Weighted clusters for the spin-1/2 J–Q model on the pendant-spin tungsten carbide net, J = (0.5, 1), Q = 1

Spins 1/2 sit on the infinite tungsten carbide net with one extra site hanging from every site. Its 3D cell has four sites (A1, A2, B1, B2), and A2(−1,0,0) is A2 shifted by (−1,0,0) cells. Each cell's eight bonds form two symmetry classes:
class 1, J₁ = 0.5: A1–A2, A1–A2(−1,0,0), A1–A2(0,1,0), A1–A2(0,0,1), A1–A2(−1,0,1), A1–A2(0,1,1) (making a connected net)
class 2, J₂ = 1: A1–B1, A2–B2 (to the pendant sites, making dimers)
H = Σ J Sᵢ·Sⱼ − Q Σ R counts each bond once, with Q = 1 and ħ = 1. Each cell has a term R on the rings A1–A2(−1,0,1)–A1(0,0,1)–A2(0,0,1), A1–A2(−1,0,1)–A1(0,0,1)–A2(0,1,1), A1–A2–A1(1,0,0)–A2(0,0,1), A1–A2(0,0,1)–A1(0,0,1)–A2(0,1,1), A1–A2(0,1,0)–A1(0,1,0)–A2(0,1,1) and A1–A2(0,1,0)–A1(1,1,0)–A2(0,1,1). On a ring 1–2–3–4, R = Π₁₂Π₃₄ + Π₁₄Π₂₃, with the singlet projector Πᵢⱼ = 1/4 − Sᵢ·Sⱼ. Bound the ground-state energy per site, e.

Bounds are rounded outwards (lower ones down, upper ones up). Unless stated otherwise, gaps and percentages come from the printed numbers.

Let c₁, c₂ be the means of ⟨S·S⟩ over each class and r that of ⟨R⟩ over the rings. Then e = 0.75 c₁ + 0.5 c₂ − 1.5 r. One bond has S·S = −3/4, 1/4 at total spin 0, 1, with levels −0.375, 0.125 in class 1; −0.75, 0.25 in class 2. R lies between 0 and 3/2. Term by term, e ≥ −(3/2) × 0.375 − (1/2) × 0.75 − (3/2) × 1.5 = −3.1875.

Any state bounds e from above. These repeat a unit along the given cell vectors, perhaps with commuting or disjoint gates on top, so that interval arithmetic can evaluate them on the infinite lattice.
optimized unit | repeated by | e ≤
four unentangled spins | (1,0,0) (0,1,0) (0,0,1) | −1.0625 + 10⁻⁶
one 16-site cluster | (1,2,0) (1,0,1) (1,0,−1) | −1.1790
one 16-site cluster joined by two 4-site gates | (1,0,1) (1,0,−1) (0,2,0) | −1.2400

For Anderson's cluster bound, spread one cell's total couplings, 3 for c₁, 2 for c₂ and −6 for r, over the matching terms in a cluster, to make an operator W. Averaged over its symmetry copies, ⟨W⟩ = 4e in the ground state, so e ≥ λ/4 for its lowest eigenvalue λ. The weights can be tuned, and other terms added with weights that cancel over equivalent places, since neither changes that average. These are six of 45 clusters tried with tuned weights, each the best trade-off of bound and simplicity in its size range, except V, picked as a weaker contrast:
I, a class-1 square with three of its 19 neighbours: A1, A2, A1(1,0,0), A2(0,0,1), A1(0,−1,0), B2, B2(0,0,1)
II, A1 with its seven neighbours and one further site: A1, A2, A2(−1,0,0), A2(0,1,0), A2(0,0,1), A2(−1,0,1), A2(0,1,1), B1, A1(0,0,−1)
III, A1 with its seven neighbours and two further sites: A1, B1, A2, A2(−1,0,0), A2(0,1,0), A2(0,0,1), A2(−1,0,1), A2(0,1,1), A1(0,0,1), A1(0,0,−1)
IV, A1 with its seven neighbours and four further sites: A1, A2, A2(−1,0,0), A2(0,1,0), A2(0,0,1), A2(−1,0,1), A2(0,1,1), B1, A1(0,0,−1), A1(0,0,1), A1(1,1,0), A1(−1,−1,0)
V, a class-1 square with eight of its 19 neighbours and one further site: A1, A2, A1(1,0,0), A2(0,0,1), A2(0,1,0), A2(1,1,0), A2(0,1,1), A2(1,1,1), A1(1,1,0), B1, B1(1,0,0), B2, B2(0,0,1)
VI, A1 with its seven neighbours and eight further sites: A1, B1, A2, A2(−1,0,0), A2(0,1,0), A2(0,0,1), A2(−1,0,1), A2(0,1,1), A1(0,0,1), A1(0,0,−1), A1(1,0,0), A1(−1,0,0), A1(0,1,0), A1(0,−1,0), A1(1,1,0), A1(−1,−1,0)

The table has certified lower bounds on e, with the number of free weights in brackets. The gap is from a row's best bound to the best trial state's energy, relative to 1.0525, that state's depth below the infinite-temperature energy −0.1875.
cluster | sites | bonds by class | equal weights | tuned weights | added pair terms | added four-site terms | gap | seconds
I | 7 | 6+2 | −1.8723 | none free | none free | none free | 60% | <0.1
II | 9 | 9+1 | −1.8182 | −1.4673 (2) | −1.4616 (5) | −1.4593 (24) | 21% | 0.3
III | 10 | 12+1 | −1.6420 | −1.4405 (1) | −1.4356 (2) | −1.4356 (3) | 19% | 0.3
IV | 12 | 16+1 | −1.6390 | −1.4369 (6) | −1.4276 (14) | −1.4245 (146) | 18% | 37
V | 13 | 12+4 | −1.7697 | −1.7195 (4) | −1.6748 (15) | not run | 41% | 2
VI | 16 | 24+1 | −1.5943 | −1.4255 (4) | −1.4044 (9) | not run | 16% | 27
On VI, tuned weights close 48% of the gap from −1.5943 and added pair terms 6.0%. The 12 sites of IV beat the 13 of V by 0.2503.

Number the sites of IV from 1 to 12. Each row's terms share its weight evenly.
for | terms | equal weight | mean in a ground state of that W | tuned weight
c₁ | 1–2, 1–5 | 0.375 | −0.234 | 3.66
c₁ | 1–3, 1–4, 1–6, 1–7 | 0.75 | −0.313 | 6.26
c₁ | 2–9, 5–10 | 0.375 | −0.516 | −2.01
c₁ | 3–9, 4–9, 6–10, 7–10 | 0.75 | −0.339 | −3.85
c₁ | 3–12, 4–11, 6–12, 7–11 | 0.75 | −0.433 | −1.06
c₂ | 1–8 | 2 | −0.313 | 2
r | 1–5–10–7, 1–6–10–5, 9–2–1–4, 9–3–1–2 | −3 | 0.788 | −3.48
r | 1–6–10–7, 9–3–1–4 | −1.5 | 0.739 | −1.64
r | 1–4–11–7, 12–3–1–6 | −1.5 | 0.909 | −0.88
Equal weights let r be 0.739 on 1–6–10–7 but 0.909 on the equivalent 1–4–11–7. Tuning gives these two terms the weights −0.82 and −0.44, and both means become 0.709 in a mixture of the tuned W's lowest states. For total Sᶻ = 0, 1, 2, 3, 4, W's lowest levels are −5.7474, −5.7474, −5.7468, −5.7464, −5.7392, and no other sector goes below the least of them. With these rounded weights, interval Cholesky factorization proves W ≥ −5.7474, so e ≥ −1.4369.

That optimum still tells apart operators that the lattice makes equivalent. Added terms equalize the sets (a) and (b) in turn, each the best of up to four tried, using four of the eight further free weights.
set | added terms | mean just before its turn | weight
(a) | S·S on 1–11, 1–12 | 0.235 | −2.98
(a) | S·S on 2–3, 2–4, 5–6, 5–7 | 0.249 | 2.05
(a) | S·S on 3–4, 6–7 | 0.248 | 0.93
(b) | S·S on 1–9, 1–10 | 0.210 | −1.21
(b) | S·S on 2–5 | 0.238 | 0.38
(b) | S·S on 3–6, 4–7 | 0.241 | 0.83
The nine earlier weights are now 3.97, 6.98, −2.34, −4.58, −1.03, 2, −3.56, −1.71, −0.73. With this rounding, W ≥ −5.7122, so e ≥ −1.4281, a gain of 0.0088. With unrounded weights, the two steps bring 46% and 54% of the gain. The table's −1.4276 comes from a separate certificate, with all 14 free weights tuned to seven decimals.

The best lower bound is the table's entry for VI with added pair terms, whose certificate isn't printed. So −1.4044 ≤ e ≤ −1.2400, which is 0.1775 to 0.3419 below the unentangled state's −1.0625.
uncertified mean | optimum of cluster VI | best trial state | difference × coefficient in e
c₁ | −0.3172 | −0.2849 | 0.0242
c₂ | −0.2806 | −0.2830 | −0.0012
r | 0.6841 | 0.5899 | 0.1413
The last column adds up to 0.1643, which differs from cluster VI's gap of 0.1644 owing to rounding.

Retuning cluster IV, without added terms, at other values of Q gives these bounds, beside its uncertified means:
Q | e ≥ | c₁ | c₂ | r
0.25 | −0.6682 | −0.29 | −0.43 | 0.62
0.5 | −0.9138 | −0.31 | −0.34 | 0.68
0.75 | −1.1727 | −0.32 | −0.29 | 0.70
1.25 | −1.7037 | −0.32 | −0.25 | 0.71
1.5 | −1.9719 | −0.32 | −0.23 | 0.72
2 | −2.5110 | −0.32 | −0.22 | 0.72
Used as a trial state at another Q, the original ground state has energy e + (−1.5 r)(Q − 1), which can't be below that row's bound. Since e ≤ −1.2400, Q = 2 gives r ≤ (−2.5110 + 1.2400)/(−1.5) ≤ 0.848 and Q = 0.25 gives r ≥ (−0.6682 + 1.2400)/1.125 ≥ 0.508.